Ising model on the body-centred tetragonal lattice, with J₁, J₂, J₄ and Y

The infinite body-centred tetragonal lattice consists of the integer points (x, y, z) with all three coordinates even or all odd, with metric R² = x² + y² + 3z². Each site has a spin σ = ±1, and H = Σ J σᵢσⱼ + Σ Y σᵢσⱼσₖσₗ, counting each pair once, with couplings labelled by symmetry class. Y acts on every image of the tetrahedron (0,0,0), (2,0,0), (0,2,0), (1,1,1) (8 per site).

class | R² | example | pairs per site
1 | 4 | (0,0,0) to (2,0,0) | 2
2 | 5 | (0,0,0) to (1,1,1) | 4
4 | 12 | (0,0,0) to (0,0,2) | 1

Bound the ground-state energy per site, E₀, for (J₁, J₂, J₄, Y) = (3, −2, −1, 1), (4, −2, 1, 1), (3, 3, 1, −1) and (−4, 2, 3, −1).

With spatial averages C = ⟨σᵢσⱼ⟩ and U = ⟨σᵢσⱼσₖσₗ⟩, the energy per site is E = 2J₁C₁ + 4J₂C₂ + J₄C₄ + 8YU. An inequality that holds in every state of a small cluster can be averaged over all the cluster's symmetry images. That makes it a linear constraint on these moments in any configuration, periodic or not. Below, a, b, c, … are the values on a cluster's sites, in order, and brackets give the classes of their pairs. Each step adds a constraint that the last optimum violates, and minimizes E again. The steps were picked from a wider search, with the final certificate known.

For (3, −2, −1, 1), E = 6C₁ − 8C₂ − C₄ + 8U. Term by term, E ≥ −23 at the moments (C₁, C₂, C₄, U) = (−1, 1, 1, −1).
On the triangle a (0,0,0), b (2,0,0), c (1,1,1) [ab in class 1; ac, bc in 2], ⟨(a+b−c)²⟩ = 3 + 2C₁ − 4C₂ ≥ 1, as the sum is odd, so L₁ = 1 + C₁ − 2C₂ ≥ 0. It was −2 at the last optimum; now linear programming gives E ≥ −15 at (−1, 0, 1, −1).
On the tetrahedron a (0,0,0), b (2,0,0), c (0,2,0), d (1,1,1), add these lines, whose means follow the arrows:
  ab + ac → 2C₁
  bd + cd → 2C₂
  2abcd → 2U
Over 2⁴ states the least sum is −2, so L₂ = 1 + C₁ + C₂ + U ≥ 0. It was −1; now E ≥ −41/3 at (−1/3, 1/3, 1, −1).
On a (0,0,0), b (2,0,0), c (0,2,0), d (2,2,0), e (1,1,1), add:
  ab + ac + bd + cd → 4C₁
  2(abce + abde + acde + bcde) → 8U
Over 2⁵ states the least sum is −4, so L₃ = 1 + C₁ + 2U ≥ 0. It was −4/3; now E ≥ −11 at (1, 1, 1, −1).
On the sites of L₂, add:
  −(ab + ac) → −2C₁
  −(bd + cd) → −2C₂
  2abcd → 2U
Over 2⁴ states the least sum is −2, so L₄ = 1 − C₁ − C₂ + U ≥ 0. It was −2; now E ≥ −9 at (0, 1/2, 1, −1/2).
The certificate is E + 9 = (7/2)L₁ + (7/2)L₃ + L₄ + (1 − C₄), in which no term is negative. From above, a search of periodic cells suggests σ = −1 only where x − y ≡ 0, 2 mod 8 (4-site cell). Per cell 4 of 8, 4 of 16 and 0 of 4 pairs are antiparallel, which matches the optimum, so E₀ = −9.
Relative to the ordering energy (a uniformly random configuration’s energy minus this one’s), 9, the gap went 156%, 67%, 52%, 22%, 0, and dropping one constraint reopens it to 67% (L₁), 52% (L₃) or 22% (L₄). For general couplings the multipliers are (J₁ − 3J₂ − 2Y)/2 on L₁, (J₁ + J₂ + 6Y)/2 on L₃, 2Y − J₁ − J₂ on L₄ and −J₄ on (1 − C₄). Varying J₂ alone, the proof holds for −9 ≤ J₂ ≤ −1. Below −9 the structure is beaten by σ = +1 everywhere, with moments (1, 1, 1, 1). Above −1 it is beaten by σ = −1 only where x − y ≡ 0 mod 4 (2-site cell), with moments (−1, 0, 1, 0).

For (4, −2, 1, 1), E = 8C₁ − 8C₂ + C₄ + 8U. With L₁ to L₄, E ≥ −9 at (−1, 0, −1, 0).
The certificate is E + 9 = 4L₁ + 4L₃ + (1 + C₄). Take σ = −1 only where x + y + z ≡ 0, 1 mod 4 (4-site cell). Per cell 8 of 8, 8 of 16 and 4 of 4 pairs are antiparallel, which matches the optimum, so E₀ = −9.
Relative to the ordering energy, 9, dropping one constraint reopens the gap to 89% (L₁) or 59% (L₃). The simpler choice of σ = −1 only where x − y ≡ 0 mod 4 (2-site cell) has moments (−1, 0, 1, 0), so the certificate's nonzero term is 1 + C₄ = 2, and it lies 2 above the lower bound.

For (3, 3, 1, −1), E = 6C₁ + 12C₂ + C₄ − 8U. With L₁ to L₄, E ≥ −27 at (−1, −1, −1, 1).
On the sites of L₁, (a+b+c)² ≥ 1 gives L₅ = 1 + C₁ + 2C₂ ≥ 0. It was −2; now E ≥ −15 at (−1, 0, −1, 1).
On the sites of L₂, add:
  ab + ac → 2C₁
  −(bd + cd) → −2C₂
  −2abcd → −2U
Over 2⁴ states the least sum is −2, so L₆ = 1 + C₁ − C₂ − U ≥ 0. It was −1, but (−1/3, −1/3, −1, 1) still reaches −15.
On (0,0,0), (1,1,1), (0,0,2) [ab, bc in 2; ac in 4], (a+b+c)² ≥ 1 gives L₇ = 1 + 2C₂ + C₄ ≥ 0. It was −2/3; now E ≥ −43/3 at (−1/3, −1/3, −1/3, 1).
On a (1,1,−1), b (0,0,0), c (2,0,0), d (0,2,0), e (1,1,1), add:
  ab + ac + ad + be + ce + de → 6C₂
  2ae → 2C₄
  −(abcd + bcde) → −2U
Over 2⁵ states the least sum is −2, so L₈ = 1 + 3C₂ + C₄ − U ≥ 0. It was −4/3; now E ≥ −13 at (−1/3, −1/3, 1, 1).
On the sites of L₃, add:
  ab + ac + bd + cd → 4C₁
  −2(abce + abde + acde + bcde) → −8U
Over 2⁵ states the least sum is −4, so L₉ = 1 + C₁ − 2U ≥ 0. It was −4/3; now E ≥ −9 at (0, −1/2, 1, 1/2).
The certificate is E + 9 = 3L₅ + 2L₈ + 3L₉ + (1 − C₄). Take σ = −1 only where 3x − y ≡ 0, 2 mod 8 (4-site cell). Per cell 4 of 8, 12 of 16 and 0 of 4 pairs are antiparallel, which matches the optimum, so E₀ = −9.
Relative to the ordering energy, 9, the gap went 200%, 67%, 67%, 59%, 44%, 0, and dropping one constraint reopens it to 27% (L₅), 44% (L₈) or 44% (L₉). As C₁ = (3/4)L₅ − (1/2)L₈ + (1/4)L₉ − (1/2)(1 − C₄), any configuration within ε of E₀ has −(1/2)ε ≤ C₁ ≤ (1/4)ε.

For (−4, 2, 3, −1), E = −8C₁ + 8C₂ + 3C₄ − 8U. With L₁ to L₉, E ≥ −49/3 at (1, 1/3, −1, 1).
On the sites of L₂, add:
  −(ab + ac) → −2C₁
  bd + cd → 2C₂
  −2abcd → −2U
Over 2⁴ states the least sum is −2, so L₁₀ = 1 − C₁ + C₂ − U ≥ 0. It was −2/3; now E ≥ −11 at (1, 0, −1, 0).
The certificate is E + 11 = 8L₁₀ + 3(1 + C₄). Take σ = −1 only where z ≡ 0, 1 mod 4 (4-site cell). Per cell 0 of 8, 8 of 16 and 4 of 4 pairs are antiparallel, which matches the optimum, so E₀ = −11.
Relative to the ordering energy, 11, the gap went 48%, 0, and dropping one constraint reopens it to 48% (L₁₀). For general couplings the multipliers are 2J₂ + 4Y on L₈, −2J₂ − 12Y on L₁₀, 2J₂ + 12Y − 2J₁ on (1 − C₁) and J₄ − 2J₂ − 4Y on (1 + C₄). Varying J₂ alone, the proof holds for 2 ≤ J₂ ≤ 7/2. Above 7/2 the structure is beaten by σ = −1 only where x ≡ 0 mod 2 (2-site cell), with moments (1, −1, 1, −1).

The searches whose results were kept took 2 s.